Casimir bounds for spins 3/2 on an 11-site fragment of the face-centred cubic lattice

All 11 sites have spin s = 3/2. H = Σ J Sᵢ·Sⱼ over 22 bonds:
J = 1 on 1–4, 2–3, 2–5, 2–6, 3–4, 3–5, 3–6, 3–7, 4–6, 4–7, 5–6, 5–9, 5–10, 6–7, 6–9, 6–10, 6–11, 7–10, 7–11, 8–9, 9–10, 10–11
Bound E₀, the lowest of its 4,194,304 energies, by splitting H into solvable pieces.

Bounds are rounded outwards (lower ones down, upper ones up). Gaps, the slack and its shares come from the printed numbers.

If H is a sum of pieces, E₀ is at least the sum of their lowest eigenvalues. S(A) sums the spins on the sites A, so S(A)² = Σ s(s+1) + 2Σ Sᵢ·Sⱼ. Two such spins of sizes a and b, coupled to c (written a ⊗ b → c), have S(A)·S(B) = [c(c+1) − a(a+1) − b(b+1)]/2. Images are under the 4 symmetries generated by (1 8)(3 5)(4 9)(7 10) and (2 11)(3 7)(5 10).

Minimizing each bond, E₀ ≥ −22×(3/2)×(3/2 + 1) = −82.5. That would need S₆·S(2,3,4,5,7,9,10,11) = −8×3.75 = −30, below its minimum −19.5.

A star is a site with some of its neighbours. A linear program shares the couplings among stars:
  0.5 S₆·S(2,3,5,7,10,11) ≥ −0.5×(3/2)×(9 + 1) = −7.5
  0.5 S₃·S(2,4,5,6,7) ≥ −0.5×(3/2)×(15/2 + 1) = −6.375; likewise S₅·S(2,3,6,9,10), S₇·S(3,4,6,10,11) and S₁₀·S(5,6,7,9,11)
  0.5 S₂·S(3,5,6) ≥ −0.5×(3/2)×(9/2 + 1) = −4.125; likewise S₁₁·S(6,7,10)
  0.5 S₄·S(1,3,6) ≥ −0.5×(3/2)×(9/2 + 1) = −4.125; likewise S₄·S(1,6,7), S₉·S(5,6,8) and S₉·S(6,8,10)
Pairs in several pieces get their full J: 2×0.5 = 1 on 1–4, 2–3, 2–6, 3–4, 3–5, 3–6, 3–7, 4–6 (and pairs equivalent by symmetry). So E₀ ≥ −7.5 − 4×6.375 − 2×4.125 − 4×4.125 = −57.75. No weights do better: ⟨Sᵢ·Sⱼ⟩ = −3.75 on 1–4, 8–9; −2.625 on 2–3, 2–5, 7–11, 10–11; −3 on 2–6, 6–11; −2.25 on 3–4, 3–5, 3–6, 4–6, 4–7, 5–6, 5–9, 6–7, 6–9, 6–10, 7–10, 9–10; −3.375 on 3–7, 5–10 obeys all such inequalities at this energy. But it makes S(2,3,5,6)² = 15 + 2×(−2×2.625 − 3 − 3×2.25) = −15, below its minimum 0.

Adding triangles and tetrahedra:
  0.5 S(2,3,5,6)² ≥ 0; likewise S(6,7,10,11)²
  0.5 S(3,4,7)² ≥ 0.5×(1/2)×(3/2) = 0.375; likewise S(5,9,10)²
  S₄·S(1,6) ≥ −(3/2)×(3 + 1) = −6; likewise S₉·S(6,8)
Subtract the squares' s(s+1) terms, 7×3.75 = 26.25. So E₀ ≥ 2×0.375 − 2×6 − 26.25 = −37.5. Bicliques such as S(3,6)·S(2,4,5,7) gain nothing.

S(A)², S(B)² and S(A)·S(B) commute, so mixed pieces are solvable too, bonded or not:
  (113/500) S₃·S(2,4,5,6,7) + (19/500) S(2,4,5,6,7)² is least at 3/2 ⊗ 7/2 → 2: (113/500)×(−27/4) + (19/500)×(63/4) = −927/1000 [4 images]
  (189/250) S₄·S(1,3,6,7) + (16/125) S(1,3,6,7)² is least at 3/2 ⊗ 4 → 5/2: (189/250)×(−15/2) + (16/125)×20 = −311/100 [2 images]
  −(32/125) S(1,4)·S(3,7) + (61/500) S(1,4)² + (7/100) S(3,7)² is least at 3 ⊗ 3 → 6: −(32/125)×9 + (61/500)×12 + (7/100)×12 = 0 [2 images]
  −(19/250) S₂·S(3,4,7) + (19/500) S(3,4,7)² is least at 3/2 ⊗ 3/2 → 3: −(19/250)×(9/4) + (19/500)×(15/4) = −57/2000 [4 images]
  (387/500) S₂·S(3,5,6) + (99/500) S(3,5,6)² is least at 3/2 ⊗ 5/2 → 1: (387/500)×(−21/4) + (99/500)×(35/4) = −2331/1000 [2 images]
  −(19/250) S₃·S(6,9,10) + (23/1000) S(6,9,10)² is least at 3/2 ⊗ 3/2 → 3: −(19/250)×(9/4) + (23/1000)×(15/4) = −339/4000 [4 images]
  −(32/125) S₁·S₆ ≥ −(32/125)×(3/2)×(3/2) = −72/125; likewise S₆·S₈
  (37/500) S₂·S₆ ≥ −(37/500)×(3/2)×(3/2 + 1) = −111/400; likewise S₆·S₁₁
  (19/125) S₃·S₅ ≥ −(19/125)×(3/2)×(3/2 + 1) = −57/100; likewise S₇·S₁₀
Pairs in several pieces get their full J: 32/125 − 32/125 = 0 on 1–3, 1–6; 189/250 + 61/250 = 1 on 1–4; 387/500 + 113/500 + 19/250 − 19/250 = 1 on 2–3; 19/250 − 19/250 = 0 on 2–4, 2–7, 3–9; 387/500 + 2×19/250 + 37/500 = 1 on 2–6; 189/250 + 113/500 + 3×19/250 + 23/500 − 32/125 = 1 on 3–4; 99/250 + 2×113/500 + 19/125 = 1 on 3–5; 99/250 + 32/125 + 113/500 + 2×19/250 + 23/500 − 19/250 = 1 on 3–6; 32/125 + 2×113/500 + 7/50 + 2×19/250 = 1 on 3–7; 2×19/250 − 2×19/250 = 0 on 3–10; 189/250 + 2×19/250 + 2×23/500 = 1 on 4–6 (and pairs equivalent by symmetry). Subtract the squares' s(s+1) terms, (559/125)×(15/4) = 1677/100. So E₀ ≥ −4×927/1000 − 2×311/100 − 4×57/2000 − 2×2331/1000 − 4×339/4000 − 2×72/125 − 2×111/400 − 2×57/100 − 1677/100 = −1733/50.

Any state's mean energy bounds E₀ from above. A collinear state with 2, 4, 5, 7, 9, 11 down frustrates 2–5, 3–6, 4–7, 5–9, 6–10, 7–11 and gives −16×2.25 + 6×2.25 = −22.5. In a coupled state Sᵢ acts as gᵢS(A) (projection theorem), with g = 1 at first. Joining A to B adds the energy K times the product S(A)·S(B), where K = Σ J gᵢgⱼ over the bonds between them:
  Align S(1,6,8) to 9/2: g = 1/3.
  Align S(2,4,9,11) to 6: g = 1/4.
  Align S(3,10) to 3: g = 1/2.
  Align S(5,7) to 3: g = 1/2.
  S(3,10) with S(5,7), 3 ⊗ 3 → 1: product (2 − 12 − 12)/2 = −11, K = 4×1×(1/2)×(1/2) = 1, energy −11; g scales by 1/2 and 1/2.
  S(2,4,9,11) with S(3,5,7,10), 6 ⊗ 1 → 5: product (30 − 42 − 2)/2 = −7, K = 8×1×(1/4)×(1/4) = 0.5, energy −3.5; g scales by (42 − 7)/30 = 7/6 and −1/6.
  S(1,6,8) with S(2,3,4,5,7,9,10,11), 9/2 ⊗ 5 → 1/2: product (0.75 − 24.75 − 30)/2 = −27, K = 6×1×(7/24)×(1/3) + 4×1×(−1/24)×(1/3) = 19/36, energy −14.25.
So E₀ ≤ −11 − 3.5 − 14.25 = −28.75, with S = 1/2.

method | certified E₀ | relative gap to −30.200
22 bonds | ≥ −82.500 | 173%
+ 381 stars | ≥ −57.750 | 91%
+ 20 triangles and tetrahedra | ≥ −37.500 | 24%
+ 51 bicliques | ≥ −37.500 | 24%
24 pieces as above | ≥ −34.660 | 15%
best mixed pieces found on pairs, ≤ 6 connected sites, stars or bicliques (0.1 s) | ≥ −33.624 | 11%
SDP, ⟨O†O⟩ ≥ 0 for O linear in the spins (20 moments, <0.1 s) | ≥ −39.376 | 30%
SDP, O quadratic (456 moments, 0.4 s) | ≥ −31.093 | 3.0%
collinear | ≤ −22.500 | 25%
coupled | ≤ −28.750 | 4.8%
matrix-product state (80 multiplets kept, S = 1/2, 2 s) | ≤ −30.200 | 0

Uncertified ⟨Sᵢ·Sⱼ⟩, averaged over images, in the matrix-product state (coupled state in brackets): −3.11 (−2.63) on 1–4, −1.15 (−0.44) on 2–3, −2.50 (−2.63) on 2–6, −0.89 (−0.44) on 3–4, −2.10 (−2.75) on 3–5, 0.61 (0.38) on 3–6, −2.20 (−2.75) on 3–7, −2.33 (−2.63) on 4–6. The last split's slack, −30.2 + 34.66 = 4.46, divides among its pieces by how far their means in that state (from unrounded correlations) exceed their minima:
piece | mean | minimum | share with images
0.774 S₂·S(3,5,6) + 0.198 S(3,5,6)² | −1.84 | −2.331 | 22%
−0.256 S(1,4)·S(3,7) + 0.122 S(1,4)² + 0.07 S(3,7)² | 0.46 | 0 | 21%
0.226 S₃·S(2,4,5,6,7) + 0.038 S(2,4,5,6,7)² | −0.79 | −0.927 | 12%
−0.076 S₂·S(3,4,7) + 0.038 S(3,4,7)² | 0.10 | −0.0285 | 12%
0.152 S₃·S₅ | −0.32 | −0.57 | 11%
0.756 S₄·S(1,3,6,7) + 0.128 S(1,3,6,7)² | −2.90 | −3.11 | 9%
−0.076 S₃·S(6,9,10) + 0.023 S(6,9,10)² | −0.017 | −339/4000 | 6%
0.074 S₂·S₆ | −0.185 | −0.2775 | 4%
−0.256 S₁·S₆ | −0.521 | −0.576 | 2%
Rounding makes the shares total 99%.